A moment bootstrap for the t–J model on the zigzag ladder at n = 3/8

Spin-½ electrons move on an infinite one-dimensional lattice, and the operators c are projected so that no site is doubly occupied. The bonds are of two types:
  α (first neighbours): j–(j+1), with t = −1, J = 2
  β (second neighbours): j–(j+2), with t = −0.8, J = 1.28
Each site has four bonds.

  H = Σ_bonds [−t T_ij + J(S_i·S_j − (1/4) n_i n_j)],

with T_ij = Σ_σ (c†_iσ c_jσ + h.c.), n_i = n_i↑ + n_i↓ and S_i the spin at i. There are n = 3/8 electrons per site, and e is the ground-state energy per site. Which families of operators raise the lower bound on e most?

Bounds on e are rounded outwards (lower ones down, upper ones up), and a tiny safety margin can shift even round values. Gaps and percentages come from the rounded bounds.

For any operators O_a, the matrix ⟨O_a† O_b⟩ is positive semidefinite. The expectation values (moments) of a ground state averaged over the symmetries of H obey this. So the least energy of all symmetric moments that do, and that have the given density, is a lower bound, which a sum of squares certifies. The equation of motion
  [c_2↑, H] = 0.8 [c_0↑ + c_4↑] + [c_1↑ + c_3↑] − 0.32 [n_0 + n_4] c_2↑ + 0.64([S_0 + S_4]·σ c_2)↑ − 0.4 n_2 [c_0↑ + c_4↑] + 0.8(S_2·σ [c_0 + c_4])↑ − 0.5 [n_1 + n_3] c_2↑ + ([S_1 + S_3]·σ c_2)↑ − 0.5 n_2 [c_1↑ + c_3↑] + (S_2·σ [c_1 + c_3])↑
suggests which O to try, with σ the Pauli matrices.

Positive density matrices on single bonds, kept throughout, give e ≥ −1.3501. At that optimum the amplitudes g = ⟨c†_i↑ c_j↑⟩ around a site have Σg² = 2 × 0.0436² + 2 × 0.1875² ≈ 0.074, within Pauli's limit ⟨n↑⟩(1 − ⟨n↑⟩) = 0.1875 × 0.8125 ≈ 0.152. Operators are taken from windows: those of radius 0 to 6, counted in bonds, around the sites 0 2 hold 2, 7, 11, 15, 19, 23 and 27 sites. Taking as O every c_i and c†_i in the largest window gives −1.3406. That optimum has Σg² = 2 × 0.00006² + 2 × 0.173² ≈ 0.060. The site is empty, spin up or spin down with probabilities 0.625, 0.1875 and 0.1875, and Cauchy–Schwarz limits Σg² to 0.625 × 0.1875 ≈ 0.117. With windows of radius 0, 1, 2, 3, 5 and 6 this bound is −1.3501, −1.3501, −1.3432, −1.3422, −1.3409 and −1.3406.

Upper bounds come from trial states. Uncorrelated sites, filled at random, have energy −369/3200. A Fermi sea with one fixed spin direction on each site (hardly any net spin) gives e ≤ −0.6111. Matrix-product states of bond dimension 16, 40 and 100 give e ≤ −0.7896, −0.7939 and −0.7943. A gap is the distance from a lower bound to −0.7943, relative to the energy −369/3200 + 0.7943 ≈ 0.6790 gained over the uncorrelated sites.

Each round now tries every remaining family and keeps the best. One-site operators fill the window of radius 3, and the others that of radius 2, which has 19 bonds. Here a pair i, j is a bond; a triple i, j, k is any three connected sites; l is two bonds from i; ñ_i = n_i − 2/3. Adjoints and all spin components are included. The 5-site ρ is the density matrix of the sites 0 1 2 3 4. A ground state also has ⟨[H, O]⟩ = 0, which is tried for number-conserving O of low degree whose equation needs no new moments. Trials above a size limit were skipped. Each entry is the rise of the rounded lower bound, in percent of the distance 0.5463 from −1.3406 to the upper bound, and 0 stands for anything under 0.05.
family | new moments at first | round 1 | round 2 | round 3 | round 4
{n_i, S_i, c†_i c_j} | 158 | 70.1 | 5.3 | 0.8 | 0.2
c_i c_j | 52 | 0 | 0.1 | 0 | 0
ñ_i c_j | 141 | 14.5 | 1.1 | 1.2 | not tried
S_i c_j | 217 | 73.1 | 5.4 | kept | kept
S_i S_j | 69 | 0.5 | 0 | 0 | 0
ñ_i ñ_j c_k | 656 | 15.3 | 2.2 | 1.8 | kept
c†_i c_l | 72 | 0 | 0 | 0 | 0
c_i c_l | 44 | 0 | 0 | 0 | 0
S_i c_l | 178 | 2.7 | 1.8 | 1.6 | not tried
5-site ρ | 281 | 84.7 | kept | kept | kept
⟨[H, O]⟩ = 0 | 0 | no equations | 0.1 | 0.1 | 0
Most of what S_i c_j offered in round 1 is also supplied by 5-site ρ. Most of what {n_i, S_i, c†_i c_j} offered in round 1 is also supplied by 5-site ρ.

In the ladder each row adds to those above it. The last columns are some uncertified means at one optimum. Sums and limits use their unrounded values.
added | moments | largest matrix | seconds for this solve alone | lower bound | gap | T_ij on α | S_i·S_j on α | n_i n_j on α | T_ij on β | S_i·S_j on β | Σg² | its Cauchy–Schwarz limit
bonds only | 7 | 2 | <0.1 | −1.3501 | 82% | −0.174 | −0.216 | 0.288 | −0.750 | 0.000 | 0.074 | 0.117
c_i | 31 | 27 | <0.1 | −1.3406 | 80% | −0.0002 | −0.281 | 0.375 | −0.691 | −0.022 | 0.060 | 0.117
5-site ρ | 312 | 30 | 0.3 | −0.8778 | 12% | −0.062 | −0.105 | 0.140 | −0.621 | −0.023 | 0.049 | 0.117
S_i c_j | 488 | 65 | 0.7 | −0.8482 | 7.9% | −0.079 | −0.107 | 0.159 | −0.550 | −0.014 | 0.039 | 0.117
ñ_i ñ_j c_k | 1387 | 161 | 5 | −0.8382 | 6.5% | −0.093 | −0.102 | 0.153 | −0.530 | −0.017 | 0.036 | 0.117
{n_i, S_i, c†_i c_j} | 1506 | 161 | 8 | −0.8372 | 6.3% | −0.094 | −0.099 | 0.151 | −0.531 | −0.020 | 0.036 | 0.117
A spin with four neighbours has Σ_j S_i·S_j ≥ −1.5. In the row 'c_i', a site holds a spin with probability 0.375, which allows −0.563, yet the sum is −0.607. The later rows respect this to 0.01.

From the bound −0.8372 after round 4, leaving out 5-site ρ costs 0.0384; S_i c_j costs 0.0115; c_i costs 0.0113; ñ_i ñ_j c_k costs 0.0067; {n_i, S_i, c†_i c_j} costs 0.0010.

The gap 0.0429 of the best bound splits among the terms of H by the difference of their uncertified means:
term | coefficient per site | mean in the bound | in the best trial state | part of the gap
T_ij on α bonds | 1 | −0.0943 | −0.0575 | 0.037
S_i·S_j on α bonds | 2 | −0.0988 | −0.1056 | −0.014
n_i n_j on α bonds | −0.5 | 0.1505 | 0.1592 | −0.004
T_ij on β bonds | 0.8 | −0.5309 | −0.5184 | 0.010
S_i·S_j on β bonds | 1.28 | −0.0203 | −0.0105 | 0.013
n_i n_j on β bonds | −0.32 | 0.0600 | 0.0563 | 0.001

Result: −0.8372 ≤ e ≤ −0.7943, a gap of 6.3%. The best mean-field energy found, −0.6111, is too high by 0.1832 to 0.2261.